Casimir bounds for Ni₄Cu₃ as a pair of butterflies sharing a body site

Sites 1, 2, 3 are Cu²⁺ (s = 1/2); sites 4, 5, 6, 7 are Ni²⁺ (s = 1). H = Σ J Sᵢ·Sⱼ over 10 bonds (model values, cm⁻¹):
J = 40 on 1–2, 2–3
J = 20 on 1–4, 1–5, 2–4, 2–5, 2–6, 2–7, 3–6, 3–7
Bound E₀, the lowest of its 648 energies, by splitting H into solvable pieces.

Bounds are rounded outwards (lower ones down, upper ones up). Gaps, the slack and its shares come from the printed numbers.

If H is a sum of pieces, E₀ is at least the sum of their lowest eigenvalues. S(A) sums the spins on the sites A, so S(A)² = Σ s(s+1) + 2Σ Sᵢ·Sⱼ. Two such spins of sizes a and b, coupled to c (written a ⊗ b → c), have S(A)·S(B) = [c(c+1) − a(a+1) − b(b+1)]/2. Images are under the 8 symmetries generated by (6 7), (4 5) and (1 3)(4 6)(5 7).

Minimizing each bond, E₀ ≥ −2×40×(1/2)×(1/2 + 1) − 8×20×(1/2)×(1 + 1) = −220. That would need S₂·S(1,3…7) = −2×0.75 − 4×1 = −5.5, below its minimum −3.

A star is a site with some of its neighbours. A linear program shares the couplings among stars:
  20 S₂·S(1,3…7) ≥ −20×(1/2)×(5 + 1) = −60
  20 S₁·S(2,4,5) ≥ −20×(1/2)×(5/2 + 1) = −35; likewise S₃·S(2,6,7)
Pairs in several pieces get their full J: 2×20 = 40 on 1–2 (and pairs equivalent by symmetry). So E₀ ≥ −60 − 2×35 = −130. Triangles such as S(1,2,4)² gain nothing. Bicliques such as S(1,2)·S(4,5) gain nothing.

S(A)², S(B)² and S(A)·S(B) commute, so mixed pieces are solvable too, bonded or not:
  12.4 S₂·S(1,3…7) + 0.8 S(1,3…7)² is least at 1/2 ⊗ 3 → 5/2: 12.4×(−2) + 0.8×12 = −15.2
  −1.6 S(1,4,5)·S(3,6,7) + 0.6 S(1,4,5)² + 0.6 S(3,6,7)² is least at 5/2 ⊗ 5/2 → 5: −1.6×6.25 + 0.6×8.75 + 0.6×8.75 = 0.5
  12 S₁·S(2,4,5) + 1.2 S(2,4,5)² is least at 1/2 ⊗ 5/2 → 2: 12×(−1.75) + 1.2×8.75 = −10.5 [2 images]
  5.2 S(1,2)·S(4,5) + 7.8 S(1,2)² − 2.6 S(4,5)² is least at 1 ⊗ 2 → 1: 5.2×(−3) + 7.8×2 − 2.6×6 = −15.6 [2 images]
Pairs in several pieces get their full J: 15.6 + 12.4 + 12 = 40 on 1–2; 1.6 − 1.6 = 0 on 1–3, 1–6, 4–6; 12 + 5.2 + 1.6 + 1.2 = 20 on 1–4; 12.4 + 5.2 + 2.4 = 20 on 2–4; 2.4 + 1.6 + 1.2 − 5.2 = 0 on 4–5 (and pairs equivalent by symmetry). Subtract the squares' s(s+1) terms, 36.4×0.75 = 27.3. So E₀ ≥ −15.2 + 0.5 − 2×10.5 − 2×15.6 − 27.3 = −94.2.

Any state's mean energy bounds E₀ from above. A collinear state with 4, 5, 6, 7 down frustrates 1–2, 2–3 and gives −8×10 + 2×10 = −60. In a coupled state Sᵢ acts as gᵢS(A) (projection theorem), with g = 1 at first. Joining A to B adds the energy K times the product S(A)·S(B), where K = Σ J gᵢgⱼ over the bonds between them:
  Align S(4,5) to 2: g = 1/2.
  Align S(6,7) to 2: g = 1/2.
  S₃ with S(6,7), 1/2 ⊗ 2 → 3/2: product (3.75 − 0.75 − 6)/2 = −1.5, K = 2×20×(1/2) = 20, energy −30; g scales by (0.75 − 1.5)/3.75 = −1/5 and 6/5.
  S₁ with S(4,5), 1/2 ⊗ 2 → 3/2: product (3.75 − 0.75 − 6)/2 = −1.5, K = 2×20×(1/2) = 20, energy −30; g scales by (0.75 − 1.5)/3.75 = −1/5 and 6/5.
  S(1,4,5) with S(3,6,7), 3/2 ⊗ 3/2 → 3: product (12 − 3.75 − 3.75)/2 = 2.25, K = 0, energy 0; g scales by 1/2 and 1/2.
  S(1,3…7) with S₂, 3 ⊗ 1/2 → 5/2: product (8.75 − 12 − 0.75)/2 = −2, K = 2×40×(−1/10) + 4×20×(3/10) = 16, energy −32.
So E₀ ≤ −2×30 − 32 = −92, with S = 5/2.

method | certified E₀ | relative gap to −92.618
10 bonds | ≥ −220.000 | 138%
+ 69 stars | ≥ −130.000 | 40%
+ 4 triangles | ≥ −130.000 | 40%
+ 2 bicliques | ≥ −130.000 | 40%
6 pieces as above | ≥ −94.200 | 1.7%
best mixed pieces found (<0.1 s) | ≥ −94.175 | 1.7%
SDP, ⟨O†O⟩ ≥ 0 for O linear in the spins (7 moments, <0.1 s) | ≥ −140.001 | 51%
SDP, O quadratic (43 moments, <0.1 s) | ≥ −92.861 | 0.26%
collinear | ≤ −60.000 | 35%
coupled | ≤ −92.000 | 0.67%
diagonalization (blocks ≤ 42, <0.1 s) | −92.619 to −92.618 | 0

Uncertified ⟨Sᵢ·Sⱼ⟩, averaged over images, in the ground state (coupled state in brackets): 0.163 (0.200) on 1–2, −0.740 (−0.750) on 1–4, −0.581 (−0.600) on 2–4. The last split's slack, −92.618 + 94.2 = 1.582, divides among its pieces by how far their means in that state (from unrounded correlations) exceed their minima:
piece | mean | minimum | share with images
5.2 S(1,2)·S(4,5) + 7.8 S(1,2)² − 2.6 S(4,5)² | −15.092 | −15.6 | 64%
−1.6 S(1,4,5)·S(3,6,7) + 0.6 S(1,4,5)² + 0.6 S(3,6,7)² | 1.02 | 0.5 | 33%
12 S₁·S(2,4,5) + 1.2 S(2,4,5)² | −10.486 | −10.5 | 2%
12.4 S₂·S(1,3…7) + 0.8 S(1,3…7)² | −15.179 | −15.2 | 1%

Diagonalization finds S = 5/2 for the ground state. It puts other total spins, led by 3/2, above −85.237, so at least 7.381 cm⁻¹ higher.